Quantum Max Cut on a rectified pentagonal prism

On 15 qubits, hᵢⱼ = (1 − SWAPᵢⱼ)/2 projects on a singlet. Bound the top eigenvalue λ of Σ hᵢⱼ over the 30 edges 1–2, 1–3, 1–7, 1–15, 2–3, 2–5, 2–6, 3–4, 3–12, 4–5, 4–10, 4–12, 5–6, 5–10, 6–7, 6–8, 7–8, 7–15, 8–9, 8–14, 9–10, 9–11, 9–14, 10–11, 11–12, 11–13, 12–13, 13–14, 13–15, 14–15.

Bounds are rounded outwards (lower ones down, upper ones up). Percentages come from the printed bounds, and the share of λ that the matching achieves is rounded down.

Any state's score bounds λ from below. A maximum cut, {1,3,5,6,8,10,11,12,14,15} | {2,4,7,9,13}, misses 1–3, 1–15, 3–12, 5–6, 5–10, 6–8, 8–14, 10–11, 11–12, 14–15, and scores 20/2 as a product state. Singlets on the matching 1–15, 2–6, 3–12, 4–5, 8–14, 9–10, 11–13 leave 1/4 on the other edges, and score 7 + 23/4 = 12.75.

From above, a star of d edges has Σh ≤ (d+1)/2, so the positive parts of 2⟨h⟩ − 1 form a fractional matching. Its dual, yᵢ + yⱼ ≥ 1 with y = 1/2 on every vertex, gives λ ≤ (30 + 7.5)/2 = 18.75.

Squares of Hermitian operators are nonnegative, and expand by h² = h and {hᵢⱼ, hᵢₖ} = (hᵢⱼ + hᵢₖ − hⱼₖ)/2. Images are under the 20 symmetries generated by (2 7)(3 15)(4 14)(5 8)(9 10)(12 13), (1 3)(4 7)(5 6)(8 10)(11 14)(12 15) and (1 5)(3 6)(4 7)(8 12)(9 13)(10 15)(11 14).
  (3 − 2(h₁,₂ + h₁,₃ + h₂,₃))² = 9 − 6(h₁,₂ + h₁,₃ + h₂,₃), weight 1, 10 images
The weighted sum is ≥ 0, with constant 10×9 = 90. Each coefficient of −h should reach 6:
  20 edges like 1–2: 6
  10 edges like 1–3: 6
So λ ≤ 90/6 = 15.

Diagonalization certifies 14.0776 ≤ λ ≤ 14.0777. Measured from the lower end, the stars are 33% off and these squares 6.6%. At level k of a hierarchy, a semidefinite program finds the best sum of squares of degree-k polynomials in Paulis or swaps:
  Pauli level 1 (10 moments): λ ≤ 18.7501, 33% off
  swap level 1 (251 moments, 0.1 s): λ ≤ 15.0001, 6.6% off
  Pauli level 2 (251 moments, 0.4 s): λ ≤ 14.7730, 4.9% off

Uncertified ⟨h⟩ at swap level 1 (in brackets, the top eigenstate), for one edge of each symmetry class: 0.50 (0.49) on 1–2, 0.50 (0.42) on 1–3. The relaxation puts 31.707 on the 105 pairs within {1…15}, where a total spin ≥ 1/2 allows (15 − 1)(15 + 3)/8 = 31.5. That constraint alone gains almost nothing.

Total spin 15/2 scores 0. For each lower total spin S, the top eigenvalue, and its bound from swap level 1 with ⟨hS²⟩ = S(S+1)⟨h⟩ imposed:
  S = 13/2, irrep [14,1], dimension 15 − 1 = 14: 3; bound 3.558
  S = 11/2, irrep [13,2], dimension 105 − 15 = 90: 6.000; bound 6.832
  S = 9/2, irrep [12,3], dimension 455 − 105 = 350: 8.875; bound 9.514
  S = 7/2, irrep [11,4], dimension 1365 − 455 = 910: 11.162; bound 11.708
  S = 5/2, irrep [10,5], dimension 3003 − 1365 = 1638: 12.881; bound 13.412
  S = 3/2, irrep [9,6], dimension 5005 − 3003 = 2002: 13.589; bound 14.627
  S = 1/2, irrep [8,7], dimension 6435 − 5005 = 1430: 14.078; bound 15.001
Only S = 1/2 and 3/2 have bounds reaching λ.

By the printed squares alone, the matching achieves 12.75/15 ≥ 85.0% of λ.